Building the Kantorovich potential of four electrons on 7 sites of a body-centred cubic lattice

A finite lattice model has four electrons, at most one per site. With coordinates in units of 1/√3, the sites are A (1,1,0), B (2,0,1), C (2,2,1), D (1,1,2), E (3,1,2), F (0,0,3), G (2,2,3). The Coulomb pair energy 100/r is rounded to w = 100, 87, 61, 52, 50 at squared distances r² = 1, 4/3, 8/3, 11/3, 4. The mean occupations are ρ = A 0.8, B 0.2, C 0.7, D 0.7, E 0.2, F 0.7, G 0.7. A plan is a mixture of configurations (lists of occupied sites) with these means, and V is the least mean repulsion of any plan. No quantum state with these occupations has less.

The pair energies are
    B   C   D   E   F   G
A 100 100  87  61  52  52
B      87 100 100  61  61
C         100 100  50  87
D              87 100 100
E                  52 100
F                      61

Given any potential u on the sites, call a configuration's repulsion minus its sum of u its net energy. If c is the lowest of the 35 net energies, averaging gives V ≥ c + Σ u_i ρ_i. Start from the Hartree potential Σ_{j≠i} w_ij ρ_j, rounded: u = A 236, B 316, C 283, D 317, E 306, F 212, G 247. The lowest is BCEF, with c = 450 − 316 − 283 − 306 − 212 = −667, so V ≥ −667 + 1054.5 = 387.5.

If every lowest configuration has at most k electrons in a set S, but ρ(S) > k, raising u on S by δ gains δ(ρ(S) − k), until a fuller configuration ties. Each step scans many sets for an S with a large gain. It lists the configurations that are lowest, then one that ties with them soonest and its present net energy.
1. S = ACDF has ρ = 2.9 but gets 2 from BCEF. ADEF has 3 there, at 439 − 236 − 317 − 306 − 212 = −632, so δ = 35. Now u = (271, 316, 318, 352, 306, 247, 247), c = −737, V ≥ 419.
2. S = ACDFG has ρ = 3.6 but gets at most 3 from ADEF, BCEF. ACDF has 4 there, at 489 − 271 − 318 − 352 − 247 = −699, so δ = 38. Now u = (309, 316, 356, 390, 306, 285, 285), c = −851, V ≥ 441.8.
3. S = DG has ρ = 1.4 but gets 1 from ACDF, ADEF. CDFG has 2 there, at 498 − 356 − 390 − 285 − 285 = −818, so δ = 33. Now u = (309, 316, 356, 423, 306, 285, 318), c = −884, V ≥ 455.
4. S = ABCEFG has ρ = 3.3 but gets 3 from ACDF, ADEF, CDFG. BCFG has 4 there, at 407 − 316 − 356 − 285 − 318 = −868, so δ = 16. Now u = (325, 332, 372, 423, 322, 301, 334), c = −932, V ≥ 459.8.
5. S = ABCDEG has ρ = 3.3 but gets 3 from ACDF, ADEF, BCFG, CDFG. ACDG has 4 there, at 526 − 325 − 372 − 423 − 334 = −928, so δ = 4. Now u = (329, 336, 376, 427, 326, 301, 338), c = −944, V ≥ 461.
6. S = AFG has ρ = 2.2 but gets 2 from ACDF, ACDG, ADEF, BCFG, CDFG. ADFG has 3 there, at 452 − 329 − 427 − 301 − 338 = −943, so δ = 1. Now u = (330, 336, 376, 427, 326, 302, 339), c = −946, V ≥ 461.2.
7. S = ACEFG has ρ = 3.1 but gets 3 from ACDF, ACDG, ADEF, ADFG, BCFG, CDFG. ACFG has 4 there, at 402 − 330 − 376 − 302 − 339 = −945, so δ = 1. Now u = (331, 336, 377, 427, 327, 303, 340), c = −949, V ≥ 461.3.

The lowest configurations can now be mixed into ρ, and such a plan attains the bound:
probability | configuration | repulsion | sum of u
0.3 | ACDG | 100 + 87 + 52 + 100 + 87 + 100 = 526 | 1475
0.2 | ADEF | 87 + 61 + 52 + 87 + 100 + 52 = 439 | 1388
0.2 | BCFG | 87 + 61 + 61 + 50 + 87 + 61 = 407 | 1356
0.1 | ACDF | 100 + 87 + 52 + 100 + 50 + 100 = 489 | 1438
0.1 | ACFG | 100 + 52 + 52 + 50 + 87 + 61 = 402 | 1351
0.1 | ADFG | 87 + 52 + 52 + 100 + 100 + 61 = 452 | 1401
Hence V = 0.3·526 + 0.2·439 + 0.2·407 + 0.1·489 + 0.1·402 + 0.1·452 = 461.3, which is 66.16 below the mean field, Σ_{i<j} w_ij ρ_i ρ_j = 527.46. Relative to that 66.16, the gap was 112% initially, 29% after step 2, 2.3% after step 4 and 0.15% after step 6.

Other starting points would have given:
trial potential | u, rounded | lowest | V ≥ | gap
zero | 0, 0, 0, 0, 0, 0, 0 | AEFG | 378 | 126%
the Fermi–Amaldi potential, 3/4 of Σ_{j≠i} w_ij ρ_j | 177, 237, 212, 238, 230, 159, 186 | BCEF | 403.5 | 87%
the potential of ρ less the one unit of charge nearest the site (its own first) | 216, 236, 253, 287, 226, 182, 217 | BCFG | 441.5 | 30%